Band minimum with Rashba spin–orbit coupling, in a square lattice with plane group p4

A spin-½ particle in the infinite plane has H = p² + 1.5 p₁σy − 1.5 p₂σx + V, where p₁ and p₂ are the components of −i∇ along ∇x and across it (on the side of ∇y), and

V = −0.3 C₁ + 0.4 C₂ − 0.1 C₃
C₁ = cos x + cos y
C₂ = cos x cos y
C₃ = cos(3x + y) + cos(x − 3y)

Lengths are in units of a/2π and energies of (2πħ/a)²/2m, for a square of side a. Reciprocal vectors G = (h, j) have integer entries, and |G|² = h² + j². Bound its least energy E₁ over all Bloch vectors.

Bounds are rounded outwards (lower ones down, upper ones up), and squared distances are rounded up. Percentages come from the printed numbers.

Term by term V ≥ −(0.3×2 + 0.4×1 + 0.1×2) = −1.2, and subdividing the cell proves V ≥ v = −0.476. First bound E₀, the least energy of p² + V, whose eigenfunction is positive and so fully symmetric.

function | t = p² | mean square
f₁ = 1 | 0 | 1
f₂ = cos x + cos y | 1 | 1
f₃ = cos x cos y | 2 | 1/4
f₄ = cos 2x + cos 2y | 4 | 1
f₅ = cos(2x + y) + cos(x − 2y) | 5 | 1
f₆ = cos(2x − y) + cos(x + 2y) | 5 | 1
f₇ = cos 3x + cos 3y | 9 | 1
f₈ = cos(3x + y) + cos(x − 3y) | 10 | 1
f₉ = cos(3x + 2y) + cos(2x − 3y) | 13 | 1
f₁₀ = cos(4x + y) + cos(x − 4y) | 17 | 1

C₁f₁ = f₂
C₂f₁ = f₃
C₃f₁ = f₈
Vf₁ = −0.3 f₂ + 0.4 f₃ − 0.1 f₈
C₁f₂ = f₁ + 2 f₃ + (1/2) f₄
C₂f₂ = (1/2) f₂ + (1/4) f₅ + (1/4) f₆
C₃f₂ = (1/2) f₅ + (1/2) f₇ + (1/2) f₉ + (1/2) f₁₀
Vf₂ = −0.3 f₁ + 0.2 f₂ − 0.6 f₃ − 0.15 f₄ + 0.05 f₅ + 0.1 f₆ − 0.05 f₇ − 0.05 f₉ − 0.05 f₁₀

Orthogonal to f₁ and f₂, p² + V ≥ t + v ≥ 2 − 0.476 = 1.524. So E = −0.083 is a lower bound if the Schur complement of p² + V − E on f₁ and f₂ is nonnegative. Each other function lowers that by at most the product of its couplings over t + v − E, which leaves [[a, b], [b, c]], with
a = 0.083 − 0.04/1.607 − 0.01/9.607 ≥ 0.057
c = 1.283 − 0.09/1.607 − 0.0225/3.607 − 0.0125/4.607 − 0.0025/8.607 − 0.0025/12.607 − 0.0025/16.607 ≥ 1.2174
|b| = |−0.3 + 0.06/1.607| ≤ 0.2627
As a > 0 and ac ≥ b², E₀ ≥ −0.083. From above, f₁ + u f₂ has energy (−0.6 u + 1.2 u²)/(1 + u²), and u = 0.24 gives E₀ ≤ −0.070. More functions give −0.0804 ≤ E₀ ≤ −0.0803.

Without V the least energy is min [p² − 1.5 |p|] = −0.5625, so E₁ ≥ −1.039. Multiplying the minimizing spinor plane wave by that eigenfunction gives E₁ ≤ E₀ − 0.5625 ≤ −0.642. Completing squares, H = (p₁ + 0.75σy)² + (p₂ − 0.75σx)² − 1.125 + V. A gauge field, even a matrix one, can't bring the kinetic energy below that of the spinor's modulus, so this diamagnetic inequality gives E₁ ≥ E₀ − 1.125 ≥ −1.206. Or give a share s of p² to the spin terms and the rest to V, and add the two parts' least energies. These rows include the best of s = 0.1, 0.2, …, 0.9:

s | spin part ≥ | lattice part ≥ | E₁ ≥
0.7 | −0.804 | −0.155 | −0.959
0.9 | −0.625 | −0.213 | −0.838

V's symmetries, with the spin turned to match, and time reversal leave 1/4 of the zone, a triangle with corners Γ = (0, 0), M = (1/2, 1/2) and M′ = (1/2, −1/2). Keep 138 spinor waves, and use H ≥ p² − 1.5 |p| − 0.476 on the rest, with |p| ≥ |G| − max |k|, in a Schur complement at energy 0.5, to get a lower matrix. Cut the domain into cells, and let μ be the lower matrix's least eigenvalue at k, which is at most the lowest band there. For any point c, μ − |k − c|² is concave in k, so its least value at the corners bounds the whole cell. With rounded entries, eight triangles give E₁ ≥ −0.750:

corners | μ there | c | squared distance to c | least difference
Γ, (1/4, 1/4), (1/2, 0) | −0.643, −0.706, −0.664 | (0.27, 0.1) | 0.083, 0.023, 0.063 | −0.729
Γ, (1/2, 0), (1/4, −1/4) | −0.643, −0.664, −0.706 | (0.27, −0.1) | 0.083, 0.063, 0.023 | −0.729
(1/4, −1/4), (1/2, −1/4), (3/8, −3/8) | −0.706, −0.724, −0.737 | (0.41, −0.34) | 0.034, 0.017, 0.003 | −0.741
(1/4, −1/4), (1/2, 0), (1/2, −1/4) | −0.706, −0.664, −0.724 | (0.41, −0.24) | 0.026, 0.066, 0.009 | −0.733
(1/4, 1/4), (3/8, 3/8), (1/2, 1/4) | −0.706, −0.737, −0.724 | (0.41, 0.34) | 0.034, 0.003, 0.017 | −0.741
(1/4, 1/4), (1/2, 1/4), (1/2, 0) | −0.706, −0.724, −0.664 | (0.41, 0.24) | 0.026, 0.009, 0.066 | −0.733
(3/8, −3/8), (1/2, −1/4), M′ | −0.737, −0.724, −0.740 | (0.48, −0.41) | 0.013, 0.026, 0.009 | −0.750
(3/8, 3/8), M, (1/2, 1/4) | −0.737, −0.740, −0.724 | (0.48, 0.41) | 0.013, 0.009, 0.026 | −0.750

Ritz's value at (29/64, 29/64), found by the bisection below, gives E₁ ≤ −0.741897. The slack is the distance to the best upper bound, as a share of E₀ − E₁ ≈ 0.662. Now bisect the worst cell repeatedly, each half keeping its parent's bound if that is better. Here the corner values and distances aren't rounded.

method | E₁ ≥ | slack | time
diamagnetic | −1.206 | 70% | –
sharing, s = 0.9 | −0.838 | 15% | –
one triangle | −0.990 | 37% | 21 ms
eight triangles | −0.7485 | 1.0% | 0.2 s
30 triangles | −0.74224 | 0.052% | 0.9 s
120 triangles | −0.741929 | 0.0048% | 3.4 s

So −0.741929 ≤ E₁ ≤ −0.741897. At Γ the band is at least −0.643, so the minimum isn't there. The spin terms gain between 1.17 and 1.18 times what they do without V. At other couplings:

spin–orbit terms times | E₀ − E₁ | without V | a near-best k
0.5 | [0.168, 0.169] | 0.141 | (0.30, 0.30)
1 | [0.661, 0.662] | 0.563 | (0.45, 0.45)
1.5 | [1.373, 1.374] | 1.266 | (0.49, 0.01)